Delsarte–Yudin and Cohn–Woo three-point bounds for 40 axes on ℝP⁶ with the frame potential (1 − r²)⁴

N = 40 undirected axes in ℝ⁷ act as classical particles. Two at an angle θ have the distance r = sin θ. The energy E sums (1 − r²)⁴ over all 780 pairs, and E₀ is its minimum.

Bounds are rounded outwards (lower ones down, upper ones up). The percentages that pairs and triples leave or close come from the printed bounds.

With t = cos²θ, a pair has f(t) = t⁴. The zonal polynomials of ℝP⁶ are P₁ = (7t − 1)/6, P₂ = (33t² − 18t + 1)/16, P₃ = (143t³ − 143t² + 33t − 1)/32, P₄ = (4199t⁴ − 6188t³ + 2730t² − 364t + 7)/384, … By the addition theorem, each structure factor S_k = 1 + (1/20) Σ_pairs P_k(t) is a sum of squares. For h = Σ c_k P_k,
E = 800 c₀ − 20 h(1) + Σ_pairs (f − h) + 20 Σ_(k≥1) c_k S_k,
so E₀ ≥ 800 c₀ − 20 h(1) if h ≤ f and c₁, c₂, … ≥ 0.

Where should h touch f? The uniform moments are ⟨t^j⟩ = 1/7, 1/21, 5/231, … If S₁ to S_m vanished, a particle's 39 partners would have Σ t^j = 40⟨t^j⟩ − 1 = 33/7, 19/21, −31/231, … up to j = m. Rule m, the Gauss or Radau quadrature for these sums, puts w partners at each root t of a polynomial. As f's derivatives are nonnegative, its Hermite interpolant there is an h ≤ f. Each has c_k ≥ 0, and proves E₀ ≥ 20 Σ w f. The last column is the rule's own 1 + Σ w P_(m+1)(t), which no real configuration can make negative. All entries are calculated from the unrounded t and w.
m | polynomial | t (w) | f(t) | lower bound | S_(m+1)
1 | 91t − 11 | 0.121 (39) | 0.0002135 | 0.166 | −0.69
2 | t(99t − 19) | 0 (14.44), 0.192 (24.56) | 0, 0.001357 | 0.666 | 1.4
At m = 3, 99t² + 72t − 11 has a root outside (0, 1). Rule 2 has S₄ = 1.2, S₅ = 0.54, S₆ = 1.4, S₇ = 0.84, S₈ = 1.0, and nothing negative up to k = 14, so by duality those degrees add nothing.

For an explicit h of degree 2, round the nodes to 0, 0.2, 0.2 (doubled where h is tangent). Calculated unrounded and shown to 6 decimals, f's divided differences are
order 0: 0, 0.0016, 0.0016
order 1: 0.008, 0.032
order 2: 0.12
h = 0.008t + 0.12t(t − 0.2)
= −0.016t + 0.12t²
= 0.003429 + 0.04239 P₁ + 0.058182 P₂.
Here f − h = t(t − 0.2)² f⁽³⁾(ξ)/6 ≥ 0, h(1) = 0.104 and E₀ ≥ 0.66.

Could real particles follow rule 2? Call its shells A, B. The polynomials ℓ_a = Σ ℓ_ak P_k that are 1 on shell a and 0 on the others are 0.2556 − 4.4662 P₁, 0.7444 + 4.4662 P₁. Sums of their products would be uniform averages, so a pair in shell c, at t, would carry 40 Σ ℓ_ak ℓ_bk P_k(t)/n_k − ℓ_a(1)δ_bc − ℓ_b(1)δ_ac triangles with the other sides a and b, where n_k = 1, 27 counts harmonics. The table uses the unrounded t and ℓ.
ab on c | Gram determinant (best signs) | count
AA on A | 1 | 6.11
AB on A | 0.808 | 7.326
BB on A | 0.616 | 17.238
AA on B | 0.808 | 4.306
AB on B | 0.616 | 10.131
BB on B | 0.592 | 13.433
The counts aren't all integers.

For three distinct particles x, y, z let u = x·y, v = x·z, p = y·z − uv and q = (1 − u²)(1 − v²). The zonal polynomials of the azimuths about x become Q₀ = 1, Q₁ = p, Q₂ = (6p² − q)/5, Q₃ = (8p³ − 3pq)/5, Q₄ = (80p⁴ − 48p²q + 3q²)/35, Q₅ = (24p⁵ − 20p³q + 3pq²)/7, … Averaged over triples, for i, j of the parity of k, M_k[i, j] = 38⟨u^i v^j Q_k⟩ + ⟨u^(i+j) (1 − u²)^k⟩ is positive semidefinite, by the same addition theorem, and the Gram determinant requires q ≥ p². A semidefinite program adds this up to total degree D, and interval arithmetic verifies its bound.
D | moments | nearest shells t (w) with w > 0.06, uncertified | lower bound | seconds
8 | 14 | 0 (14.4), 0.19 (24.6) | no gain | 0.3
12 | 33 | 0 (14.4), 0.19 (24.6) | no gain | 0.6
16 | 63 | 0 (14.4), 0.19 (24.6) | no gain | 1.9
20 | 107 | 0 (14.4), 0.19 (24.6) | no gain | 4.3

The best of 1000 numerical descents has, numerically, 15 kinds of site, with t from 0 to 0.265. Its verified energy gives 0.666 ≤ E₀ ≤ 0.815. Pairs alone leave 18% of the upper bound. Triples close 0% of that at D = 8, 0% at D = 12, 0% at D = 16 and 0% at D = 20, leaving 18%.